A donor in a parabolic well and a parallel magnetic field

The confinement has ω_x = 1, and B = 0.5 lies along z. In effective atomic units and without spin, H = ½(p + A)² + ½x² − 1/r, with A = (0, ½x, 0). Enclose E, the lowest level with even parity under (x, y) → (−x, −y) and even parity under z → −z, in the 3D continuum.

Bounds, including intermediate ones, are rounded outwards (lower ones down, upper ones up). Gaps and percentages come from the printed numbers.

Expanded, H = H₀ − 1/r with H₀ = ½p² + 0.625x² + ½x p_y. Its normal modes have Ω⁴ − 1.25Ω² = 0, or Ω = 0 and 1.118, and motion along z is free. So its spectrum in the sector starts at E₀ ≈ 0.5590.

By the diamagnetic inequality, 0.425(p + A)² − 1/r ≥ −0.5/0.85. The rest of H is at least 0.1972, so E ≥ −0.3911. Giving 0.395p² to the attraction puts its level n = 1 at −0.5/0.79. Then H₀ − 0.395p² has Ω⁴ − 0.2625Ω² = 0, or Ω = 0 and 0.5123, so it's at least 0.2561. Together, E ≥ −0.3769. From above, the trial function e^(−λr) with nℓ, m = 1s, 0 has ⟨H⟩ = 0.5λ² − λ + 0.625/λ², and λ = 1.4 gives E ≤ −0.1011.

To prove E ≥ ε, show that H − ε has no negative eigenvalue. For a share t of the kinetic energy, write H − ε = [t(p² + λ²)/2 − 1/r] + W. The bracket is diagonal in the Sturmians, which are Coulomb functions with the common exponent λ and ⟨1/r⟩ = 1. Its entries are tλn − 1, with n = radial nodes + ℓ + 1, so only the first few are negative. If W ≥ 0, then W ≥ WP(PWP)⁻¹PW for any projector P (Aronszajn), and with P on a few Sturmians that leaves a finite matrix. For one function φ, with w = ⟨s, Wφ⟩ on each Sturmian s, the determinant changes sign, so that one negative eigenvalue is lifted, if ⟨φ, Wφ⟩ + Σw²/(tλn − 1) < 0. Sturmians left out of a table have w = 0.

Take t = 0.43, λ = 1.8 and ε = −0.28. Then H₀ − 0.215p² has Ω⁴ − 0.7125Ω² = 0, or Ω = 0 and 0.844097, so it's at least 0.42204. That is at least ε + tλ²/2 = 0.4166, so W ≥ 0. For the single Sturmian φ with nℓ, m = 1s, 0,
  Wφ = [1.026/r − 1.34 + 0.625x² + ½x p_y]φ.
The table has each operator's element between s and φ at λ = 1. By scaling, w is their sum with the weights −1.34/1.8 ≈ −0.744444, 0.625/1.8³ ≈ 0.107167 and 0.5/1.8 ≈ 0.277778, plus 1.026 for s = φ.
s (nℓ, m) | overlap | x² | x p_y | w | tλn − 1 | w²/(tλn − 1)
1s, 0 | 1 | 1 | 0 | 0.38872 | −0.226 | −0.66860
2s, 0 | −√2/2 | −3√2/2 | 0 | 0.29907 | 0.548 | 0.16322
3s, 0 | 0 | √3 | 0 | 0.18562 | 1.322 | 0.026063
3d, 2 | 0 | 3/2 | 1/2 | 0.29964 | 1.322 | 0.067915
3d, 0 | 0 | −√6/2 | 0 | −0.13125 | 1.322 | 0.013031
3d, −2 | 0 | 3/2 | −1/2 | 0.021862 | 1.322 | 3.62e-4
4s, 0 | 0 | −1/2 | 0 | −0.053584 | 2.096 | 0.00137
4d, 2 | 0 | −√6/4 | 0 | −0.065626 | 2.096 | 0.00205
4d, 0 | 0 | 1/2 | 0 | 0.053584 | 2.096 | 0.00137
4d, −2 | 0 | −√6/4 | 0 | −0.065626 | 2.096 | 0.00205
The last column and ⟨φ, Wφ⟩ = 0.38872 add up to −0.0024 < 0. That lifts the bracket's only negative entry, so E ≥ −0.28.

A mixture φ = Σ c·s does better, at t = 0.66, λ = 1.3 and ε = −0.251. Then H₀ − 0.33p² has Ω⁴ − 0.425Ω² = 0, or Ω = 0 and 0.65192, so it's at least 0.32596. That covers ε + tλ²/2 = 0.3067. With ⟨X⟩ for ⟨s, Xφ⟩ at λ = 1.3,
  w = ⟨s, Wφ⟩ = 0.442·n·c − 0.594⟨1⟩ + 0.625⟨x²⟩ + 0.5⟨x p_y⟩.
s (nℓ, m) | c | ⟨1⟩ | ⟨x²⟩ | ⟨x p_y⟩ | w | tλn − 1 | w²/(tλn − 1)
1s, 0 | 6 | 4.071 | 1.765 | 0 | 1.337 | −0.142 | −12.59
2s, 0 | 1 | −1.725 | −2.607 | 0 | 0.2793 | 0.716 | 0.1090
3s, 0 | 0 | −0.9421 | 0.2705 | 0 | 0.7287 | 1.574 | 0.3374
3d, 2 | 0 | 0 | 1.683 | 1.764 | 1.934 | 1.574 | 2.376
3d, 0 | 0 | 0 | −1.3738 | 0 | −0.8586 | 1.574 | 0.4684
3d, −2 | 0 | 0 | 1.6826 | −1.7638 | 0.1697 | 1.574 | 0.018
4s, 0 | 0 | 0 | 1.531 | 0 | 0.9569 | 2.432 | 0.3765
4d, 2 | 0 | 0 | 0.6927 | 0.6662 | 0.7660 | 2.432 | 0.2413
4d, 0 | 0 | 0 | −0.5656 | 0 | −0.3535 | 2.432 | 0.051
4d, −2 | 0 | 0 | 0.69273 | −0.66617 | 0.09987 | 2.432 | 0.0041
5s, 0 | 0 | 0 | −0.7197 | 0 | −0.4498 | 3.29 | 0.061
5d, 2 | 0 | 0 | −0.7375 | 0 | −0.4609 | 3.29 | 0.065
5d, 0 | 0 | 0 | 0.6021 | 0 | 0.3763 | 3.29 | 0.043
5d, −2 | 0 | 0 | −0.7375 | 0 | −0.4609 | 3.29 | 0.065
Here Σ cw = 8.301 and the last column sums to −8.374. Their total is negative, so E ≥ −0.251.

Now P takes all Sturmians with n ≤ N. The upper bound is Rayleigh–Ritz's in the same shells, with its own λ, and both are checked in interval arithmetic.
N | functions | λ | t | lower | upper | gap/binding | seconds, given λ
1 | 1 | 1.7 | 0.47 | −0.273 | −0.10 | 0.22 | 0.01
2 | 2 | 1.3 | 0.67 | −0.246 | −0.134 | 0.14 | 0.01
3 | 6 | 1.9 | 0.37 | −0.232 | −0.202 | 0.039 | 0.01
5 | 19 | 1.9 | 0.368 | −0.2211 | −0.2145 | 0.0085 | 0.03
7 | 44 | 2.5 | 0.226 | −0.21735 | −0.21615 | 0.0015 | 0.04
10 | 110 | 2.5 | 0.22 | −0.21670 | −0.216509 | 2.5e-4 | 0.05
14 | 280 | 2.5 | 0.22 | −0.2165625 | −0.2165541 | 1.1e-5 | 0.3
17 | 489 | 3 | 0.16 | −0.21655652 | −0.21655588 | 8.3e-7 | 0.9
With E₀ ≈ 0.559016994, the binding energy obeys 0.77557287 ≤ E₀ − E ≤ 0.77557352, and relative gaps use its lower end. The earlier lower bounds fall short of the best upper one by 23% (diamagnetic inequality), 21% (shared kinetic energy), 8.2% (one-function projection) and 4.4% (mixture). For a host like ZnSe (mass 0.16, permittivity 9) the energy unit is 53.8 meV, so this level lies about 41.7 meV below E₀ at 37.1 T.

Perturbation theory from −1/2 adds 0.625 at first order, and −1075/768 (ℓ = 0) and −131/96 (ℓ = 2) at second order. Its total, −2.64, is below the best lower bound by 312% of the binding energy.

Keeping only the lowest angular momenta, at N = 14 and the same λ, with t searched afresh:
max ℓ | its weight in ψ at N = 17 (uncertified) | lower | upper
0 | 0.9611 | −0.279 | −0.140
2 | 0.0357 | −0.2261 | −0.2073
4 | 0.0028 | −0.2185 | −0.2151
6 | 3.0e-4 | −0.21696 | −0.21631
8 | 3.9e-5 | −0.216646 | −0.216512

The best Ritz function's moments (uncertified), with the first trial's in brackets, are ⟨1/r⟩ ≈ 1.25 (1.40), ⟨x²⟩ ≈ 0.349 (0.510), ⟨y²⟩ ≈ 0.676 (0.510), ⟨z²⟩ ≈ 0.713 (0.510) and ⟨L_z⟩ ≈ 0.0540 (0).

Varying B:
B | E₀ | binding at least | at most
0.175 | 0.5076 | 0.74982 | 0.74983
0.35 | 0.5297 | 0.76106 | 0.76107
0.5 | 0.5590 | 0.77557 | 0.77558
0.7 | 0.6103 | 0.80010 | 0.80012

The sector's lowest level of H + gx² is concave in g, and its slope is the mean ⟨x²⟩. So the chords between lower bounds at ±g and E ≤ −0.21655588 enclose that mean.
g | lower at g | lower at −g | mean ≥ | ≤
0.1 | −0.18273992 | −0.25273256 | 0.338 | 0.362
0.01 | −0.21307745 | −0.22005900 | 0.3478 | 0.3504
0.002 | −0.21585885 | −0.21725512 | 0.3485 | 0.3497